Two-electron density-matrix bounds for H₃GeSiH₃ with Ge–Si at 3.5 Å, (8e, 8o)

The model geometry is C3v, with these bond lengths in Å: Ge–Si 2.38; Si–H1, Si–H2, Si–H3 1.49; Ge–H4, Ge–H5, Ge–H6 1.54. Angles: H1–Si–Ge 110°, H4–Ge–Si 111°. Dihedrals: H1–Si–Ge–H4 −60°, H2–Si–Ge–H4 180°. From there Ge–Si is set to 3.5 Å, the pieces moving rigidly. H is the Coulomb Hamiltonian of 8 electrons in the 8 natural orbitals of a ¹A′ CASSCF/def2-SVP solution, with 22 inner orbitals (16 a′, 6 a″) kept full. This finite model is defined by its integrals in double precision, and its lower bounds say nothing about the continuum.

Orbitals (Cs labels; main atomic weights):
1 (a′): σ(Ge–H); Ge 4s 52%, H4/H5/H6 1s 44%
2 (a′): σ(Ge–H5); Ge 4p 42%, H5 1s 38%
3 (a″): σ(Ge–H4, Ge–H6); H4/H6 1s 57%, Ge 4p 42%
4 (a′): σ(Ge–Si); Ge 4p 41%, Si 3p 40%
5 (a′): σ*(Ge–Si); Si 3p 36%, Ge 4p 33%
6 (a′): σ*(Ge–H); H4/H5/H6 1s 47%, Ge 4s 28%
7 (a′): σ*(Ge–H5); Ge 4p 55%, H5 1s 28%
8 (a″): σ*(Ge–H4, Ge–H6); Ge 4p 55%, H4/H6 1s 42%

The determinant Φ with occupations |22220000⟩ lies at −2367.3385 hartree. E is H's lowest singlet eigenvalue, in millihartree (mEh) from there, and −E will be called the correlation energy. How closely does each positivity condition bound E, and what does it forbid?

Energy bounds are rounded outwards (lower ones down, upper ones up). The gaps and percentages that follow come from the printed numbers, and are rounded down where marked ≥.

⟨H⟩ is linear in the one- and two-electron density matrices (the moments), so its minimum under conditions that every state obeys is a lower bound, here certified in interval arithmetic. The minimizing moments are called the optimum. With annihilators a, occupations n = a†a and their total N, ⟨B†B⟩ ≥ 0 for any linear combination B of monomials aa (D), a†a† (Q) or a†a (G). For aaa (T1) or a†aa (T2), the three-electron terms cancel in ⟨B†B + BB†⟩ ≥ 0. The moments are spin-invariant, and obey the sum rules ⟨X(N − 8)⟩ = ⟨XS_z⟩ = 0 for X = 1 or a†a. So the 8 electrons form 10 singlet and 18 triplet pairs, as do the 8 holes. The 616 distinct moments fill blocks of these sizes.
operators | A′ | A″
D, Q, spin 0 | 24 | 12
D, Q, spin 1 | 16 | 12
G, spin 0 | 40 | 24
G, spin 1 | 40 | 24
T1, spin 1/2 | 94 | 74
T1, spin 3/2 | 26 | 30
T2, spin 1/2 | 288 | 224
T2, spin 3/2 | 120 | 104

H couples Φ by V = 102 mEh to a function with occupations |22202000⟩ that lies Δ = 301 above it, so those two alone reach about Δ/2 − √(V² + Δ²/4) = −31. Full CI (924 ¹A′ functions) gives a state Ψ with the leading weights |22220000⟩ 0.882, |22202000⟩ 0.081, |20220020⟩ 0.0031, |22020002⟩ 0.0031, |11220110⟩ 0.0030, |12120101⟩ 0.0030 and occupations 1.985, 1.972, 1.972, 1.828, 0.175, 0.027, 0.021, 0.021. Ψ proves E ≤ −78.4639 and is numerically exact, so a lower bound's gap to that is its own slack. Among cheaper upper bounds, CISD (87 functions) gives −72.9, CISDT (299 functions) gives −73.6 and CISDTQ (625 functions) gives −78.356.

In the ladder, Pauli caps each spin orbital at one electron. An eigenvalue is the least value of a condition's mean square over B with coefficients of norm 1, and the last column has those below −10⁻⁵ of the next two conditions, at each optimum.
conditions | E ≥ | gap | gap over −E | seconds | eigenvalues
D | −2450 | 2371.5361 | 3022% | 0.1 | Q −1.8, G −5.4
D+Pauli | −1592 | 1513.5361 | 1929% | 0.1 | Q −1.0, G −3.1
DQ | −151.3 | 72.8361 | 93% | 0.2 | G −0.31, T1 −0.093
DG | −95.13 | 16.6661 | 21% | 0.2 | Q −0.045, T1 −0.043
DQG | −90.85 | 12.3861 | 16% | 0.3 | T1 −0.011, T2 −0.018
DQG+T1 | −81.07 | 2.6061 | 3.3% | 0.7 | T2 −0.0022
DQG+T2 | −78.6060 | 0.1421 | 0.18% | 4.3 | T1 −0.00001
DQG+T1+T2 | −78.6056 | 0.1417 | 0.18% | 4.4 | –

D alone lets orbital 1 [σ(Ge–H)] hold 3.76 electrons, and Pauli closes 36% of the D gap.

The D+Pauli optimum violates Q, for example on orbital 1 [σ(Ge–H)]. For B = a†₁↑a†₁↓, B†B = (1−n₁↑)(1−n₁↓) = 1 − n₁↑ − n₁↓ + n₁↑n₁↓ has the mean 0.002 in Ψ, but −0.696 in that optimum. In all, Q closes 95% of the D+Pauli gap. Imposing this inequality alone gives E ≥ −1582, or 0.7% of the gain from Q.

The DQ optimum violates G, for example on orbitals 1 [σ(Ge–H)], 4 [σ(Ge–Si)], 5 [σ*(Ge–Si)] and 6 [σ*(Ge–H)]. Take B₁ = a†₅↑a₄↑, B₂ = a†₄↓a₅↓ and B₃ = a†₁↑a₆↑.
rounded mean of | Ψ | DQ
B₁†B₁ = n₄↑(1−n₅↑) = n₄↑ − n₄↑n₅↑ | 0.911 | 0.899
B₂†B₂ = (1−n₄↓)n₅↓ = n₅↓ − n₄↓n₅↓ | 0.084 | 0.088
B₃†B₃ = (1−n₁↑)n₆↑ = n₆↑ − n₁↑n₆↑ | 0.003 | 0.014
B₁†B₂ = a†₄↑a₅↑a†₄↓a₅↓ = a†₄↑a†₄↓a₅↓a₅↑ | −0.275 | −0.285
B₁†B₃ = a†₄↑a₅↑a†₁↑a₆↑ = −a†₁↑a†₄↑a₆↑a₅↑ | 0.005 | 0.130
B₂†B₃ = a†₅↓a₄↓a†₁↑a₆↑ = −a†₁↑a†₅↓a₆↑a₄↓ | −0.002 | 0.015
For B = B₁ + 2B₂ − 2B₃, the last column gives ⟨B†B⟩ = 0.899 + 4×0.088 + 4×0.014 − 4×0.285 − 4×0.130 − 8×0.015 = −0.473, against 0.155 in Ψ. In all, G closes 83% of the DQ gap. Imposing this 3×3 block alone gives E ≥ −147.7, or 6.0% of the gain from G. All of G on these 4 orbitals gives E ≥ −141.2, or 17% of that gain.

The DG optimum violates Q, for example on orbitals 2 [σ(Ge–H5)], 4 [σ(Ge–Si)] and 5 [σ*(Ge–Si)]. Take B₁ = a†₅↑a†₅↓, B₂ = a†₄↑a†₄↓ and B₃ = a†₂↑a†₂↓.
rounded mean of | Ψ | DG
B₁†B₁ = (1−n₅↑)(1−n₅↓) = 1 − n₅↑ − n₅↓ + n₅↑n₅↓ | 0.910 | 0.904
B₂†B₂ = (1−n₄↑)(1−n₄↓) = 1 − n₄↑ − n₄↓ + n₄↑n₄↓ | 0.084 | 0.089
B₃†B₃ = (1−n₂↑)(1−n₂↓) = 1 − n₂↑ − n₂↓ + n₂↑n₂↓ | 0.009 | 0.011
B₁†B₂ = a₅↓a₅↑a†₄↑a†₄↓ = a†₄↑a†₄↓a₅↓a₅↑ | −0.275 | −0.283
B₁†B₃ = a₅↓a₅↑a†₂↑a†₂↓ = a†₂↑a†₂↓a₅↓a₅↑ | −0.009 | −0.009
B₂†B₃ = a₄↓a₄↑a†₂↑a†₂↓ = a†₂↑a†₂↓a₄↓a₄↑ | 0.003 | −0.017
For B = B₁ + 3B₂ + 2B₃, the last column gives ⟨B†B⟩ = 0.904 + 9×0.089 + 4×0.011 − 6×0.283 − 4×0.009 − 12×0.017 = −0.189, against 0.052 in Ψ. In all, Q closes 26% of the DG gap. Imposing this 3×3 block alone gives E ≥ −95.07, or 1.4% of the gain from Q. All of Q on these 3 orbitals gives E ≥ −94.97, or 3.7% of that gain.

The DQG optimum violates T1, for example on orbitals 1 [σ(Ge–H)], 4 [σ(Ge–Si)], 5 [σ*(Ge–Si)] and 7 [σ*(Ge–H5)]. Take B₁ = a₇↑a₅↑a₁↓ and B₂ = a₇↑a₅↑a₄↓ (braces are anticommutators).
rounded mean of | Ψ | DQG
{B₁†, B₁} = n₁↓n₅↑n₇↑ + (1−n₁↓)(1−n₅↑)(1−n₇↑) = 1 − n₁↓ − n₅↑ − n₇↑ + n₁↓n₅↑ + n₁↓n₇↑ + n₅↑n₇↑ | 0.0053 | 0.0014
{B₂†, B₂} = n₄↓n₅↑n₇↑ + (1−n₄↓)(1−n₅↑)(1−n₇↑) | 0.0015 | 0.0005
{B₁†, B₂} = [n₅↑n₇↑ − (1−n₅↑)(1−n₇↑)]a†₁↓a₄↓ = −(1 − n₅↑ − n₇↑)a†₁↓a₄↓ | 0.0015 | 0.0036
In the last column the cross term's size exceeds the Cauchy–Schwarz limit √(0.0014×0.0005) = 0.0008. For B = B₁ − B₂, ⟨B†B + BB†⟩ = 0.0014 + 0.0005 − 2×0.0036 = −0.0053, against 0.0038 in Ψ. In all, T1 closes 79% of the DQG gap. Imposing this 2×2 block alone gives E ≥ −90.78, or 0.7% of the gain from T1. All of T1 on these 4 orbitals gives E ≥ −90.57, or 2.9% of that gain.

The DQG optimum violates T2, for example on orbitals 1 [σ(Ge–H)], 5 [σ*(Ge–Si)] and 6 [σ*(Ge–H)]. Take B₁ = a†₅↓a₆↑a₁↑ and B₂ = a†₅↓a₅↑a₁↑.
rounded mean of | Ψ | DQG
{B₁†, B₁} = n₁↑(1−n₅↓)n₆↑ + (1−n₁↑)n₅↓(1−n₆↑) = n₅↓ − n₁↑n₅↓ + n₁↑n₆↑ − n₅↓n₆↑ | 0.0093 | 0.0026
{B₂†, B₂} = n₁↑n₅↑(1−n₅↓) + (1−n₁↑)(1−n₅↑)n₅↓ | 0.0027 | 0.0023
{B₁†, B₂} = [n₁↑(1−n₅↓) − (1−n₁↑)n₅↓]a†₆↑a₅↑ = (n₁↑ − n₅↓)a†₆↑a₅↑ | 0.0031 | 0.0054
In the last column the cross term's size exceeds the Cauchy–Schwarz limit √(0.0026×0.0023) = 0.0024. For B = B₁ − B₂, ⟨B†B + BB†⟩ = 0.0026 + 0.0023 − 2×0.0054 = −0.0059, against 0.0058 in Ψ. In all, T2 closes 99% of the DQG gap. Imposing this 2×2 block alone gives E ≥ −90.73, or 1.0% of the gain from T2. All of T2 on these 3 orbitals gives E ≥ −90.48, or 3.0% of that gain.

The DQG+T1 optimum violates T2, for example on orbitals 1 [σ(Ge–H)], 2 [σ(Ge–H5)], 3 [σ(Ge–H4, Ge–H6)] and 4 [σ(Ge–Si)]. Take B₁ = a†₃↓a₃↑a₂↑, B₂ = a†₁↓a₂↑a₁↑ and B₃ = a†₄↓a₄↑a₂↑.
rounded mean of | Ψ | DQG+T1
{B₁†, B₁} = n₂↑n₃↑(1−n₃↓) + (1−n₂↑)(1−n₃↑)n₃↓ = n₃↓ + n₂↑n₃↑ − n₂↑n₃↓ − n₃↑n₃↓ | 0.003110 | 0.003176
{B₂†, B₂} = n₁↑(1−n₁↓)n₂↑ + (1−n₁↑)n₁↓(1−n₂↑) | 0.002863 | 0.002468
{B₃†, B₃} = n₂↑n₄↑(1−n₄↓) + (1−n₂↑)(1−n₄↑)n₄↓ | 0.001022 | 0.001138
{B₁†, B₂} = −[n₂↑ + (1−n₂↑)]a†₁↓a†₃↑a₃↓a₁↑ = −a†₁↓a†₃↑a₃↓a₁↑ | 0.002397 | 0.002255
{B₁†, B₃} = [n₂↑ + (1−n₂↑)]a†₃↑a†₄↓a₄↑a₃↓ = a†₃↑a†₄↓a₄↑a₃↓ | −0.000458 | −0.000769
{B₂†, B₃} = −[n₂↑ + (1−n₂↑)]a†₁↑a†₄↓a₄↑a₁↓ = −a†₁↑a†₄↓a₄↑a₁↓ | 0.000271 | 0.000402
For B = B₁ − B₂ + B₃, the last column gives ⟨B†B + BB†⟩ = 0.003176 + 0.002468 + 0.001138 − 2×0.002255 − 2×0.000769 − 2×0.000402 = −0.000070, against 0.000743 in Ψ. In all, T2 closes 95% of the DQG+T1 gap. Imposing this 3×3 block alone gains next to nothing. All of T2 on these 4 orbitals gains next to nothing.

The optima's moments, here and above, are uncertified. In this selection, n with no arrow counts both spins, and S is an orbital's spin.
rounded mean of | Ψ | DQG+T1+T2 | DQG+T1 | DQG | DQ
n₁ | 1.985 | 1.985 | 1.984 | 1.973 | 1.953
n₂, n₃ | 1.972 | 1.972 | 1.969 | 1.969 | 1.943
n₄ | 1.828 | 1.828 | 1.826 | 1.824 | 1.816
n₅ | 0.175 | 0.175 | 0.179 | 0.179 | 0.196
n₆ | 0.027 | 0.027 | 0.028 | 0.032 | 0.057
n₇, n₈ | 0.021 | 0.021 | 0.022 | 0.027 | 0.046
a†₅↑a†₅↓a₄↓a₄↑ | −0.275 | −0.275 | −0.276 | −0.279 | −0.285
a†₇↑a†₇↓a₂↓a₂↑ | −0.059 | −0.059 | −0.061 | −0.069 | −0.131
a†₆↑a†₆↓a₂↓a₂↑ | −0.045 | −0.045 | −0.046 | −0.053 | −0.074
S₆·S₇ | −0.005 | −0.005 | −0.004 | −0.001 | −0.006

So −78.6056 ≤ E ≤ −78.4639. CISD provably holds at least 72.9/90.85 ≥ 80.2% of the correlation energy by DQG, and 72.9/78.6056 ≥ 92.7% by DQG+T1+T2.